Three spinless fermions in a harmonic trap with a dimple, in one dimension

Three spinless fermions (ħ = m = 1) move in the continuum on the whole line, in the potential v(x) = 0.5x² − 2 exp(−(x − 0.5)²). They have the softened dipolar repulsion w(r) = 1/(r² + 1)^(3/2). E is the lowest level, and E′ the second level.

Bounds, including those on v, orbital energies and Onsager's cost, are rounded outwards (lower ones down, upper ones up). Gaps and the percentage recovered come from the printed numbers.

Cutting the line at ±6 with Neumann conditions can only lower E, and v ≥ 17.999 outside. With one, two or three particles out there, their repulsion dropped and the rest bounded as below, the energy is at least 0.053 + 17.999 = 18.052, −0.937 + 2 × 17.999 = 35.061 or 3 × 17.999 = 53.997. So a lower bound for |x| < 6 holds on the whole line, up to 18.052.

Inside the cuts, orbitals 1 to 5 have energies of at least −0.937, 0.702, 1.943, 3.056, 4.118. Dropping w gives E ≥ −0.937 + 0.702 + 1.943 = 1.708.

Onsager: w is positive definite, so the three particles with countercharges 0.8, 1 and 0.8 at −1.25, 0.25 and 1.25 have energy ≥ 0, self-terms included. In place of their repulsion, v gains 0.8w(|x + 1.25|) + w(|x − 0.25|) + 0.8w(|x − 1.25|), at a cost of ½(3 + 0.8² + 1² + 0.8²)w(0) + 0.8w(1) + 0.8w(1.5) + 0.64w(2.5) ≤ 3.093. The new levels inside the cuts give E ≥ 0.349 + 1.775 + 2.845 − 3.093 = 1.876, recovering 23% of w's effect (about 0.726).

A preliminary trial state gives E ≤ 2.44. Bazley's inequality w ≥ P[P(w + c)⁻¹P]⁻¹P − c holds for any projection P and shift c > 0. If P keeps the orbital products with energy under the cutoff 2.44 + 3c, all others stay at or above 2.44, and a finite matrix gives the bound. Projected singly, the pairs in the orbitals (1,2,3), even or odd under exchange, would trade means for harmonic means:
pair | number | ⟨w⟩ | 1/⟨1/(w + 0.1)⟩ − 0.1
(1,2) odd | 1 | 0.448 − 0.148 ≈ 0.300 | 0.211
(1,3) odd | 1 | 0.318 − 0.062 ≈ 0.256 | 0.173
(2,3) odd | 1 | 0.353 − 0.152 ≈ 0.201 | 0.103
First order is about 1.708 + 0.300 + 0.256 + 0.201 ≈ 2.465. The cutoff 2.74 keeps one state and gives 2.221. The best trial state's main configurations in the first eight orbitals have these uncertified weights.
orbitals | energy | in that matrix's lowest state | in the best trial state
(1,2,3) | −0.937 + 0.702 + 1.943 = 1.708 | 1.0000 | 0.9859
(1,3,4) | −0.937 + 1.943 + 3.056 = 4.062 | left out | 0.0070
(1,2,5) | −0.937 + 0.702 + 4.118 = 3.883 | left out | 0.0046
(1,2,4) | −0.937 + 0.702 + 3.056 = 2.821 | left out | 0.0016
all others | – | under 0.0005 | 0.0009

Rayleigh–Ritz with walls at ±6 gives upper bounds, and gaps are relative to w's effect, 0.726.
c | cutoff | Neumann states | lower | upper | gap | time
0.1 | 2.74 | 1 | 2.22 | 2.47 | 34% | 30 ms
0.7 | 4.54 | 4 | 2.381 | 2.439 | 8.0% | 30 ms
1.5 | 6.94 | 11 | 2.420 | 2.436 | 2.2% | 40 ms
3 | 11.44 | 46 | 2.4319 | 2.4344 | 0.34% | 40 ms
7 | 23.44 | 346 | 2.43366 | 2.43377 | 0.015% | 0.11 s
10 | 32.44 | 870 | 2.433724 | 2.433744 | 0.0028% | 0.37 s
So 2.433724 ≤ E ≤ 2.433744. The trial state has ⟨Σw⟩ ≈ 0.691 and largest natural occupations 1.000, 1.000, 0.999, 0.001.

The same method encloses the other states.
state | bound without w (inside the cuts) | main orbitals and weight | lower | upper | minus E
second level | 2.821 | (1,2,4), 98% | 3.522513 | 3.522532 | [1.088769, 1.088808]
third level | 3.883 | (1,2,5), 95% | 4.546126 | 4.546147 | [2.112382, 2.112423]

Other repulsions give:
w | E | E′ − E
0.1/(r² + 1)^(3/2) | [1.78468, 1.78469] | [1.11015, 1.11017]
0.25/(r² + 1)^(3/2) | [1.89664, 1.89666] | [1.10626, 1.10631]
0.5/(r² + 1)^(3/2) | [2.07982, 2.07986] | [1.10007, 1.10016]
1.5/(r² + 1)^(3/2) | [2.77139, 2.77156] | [1.07857, 1.07890]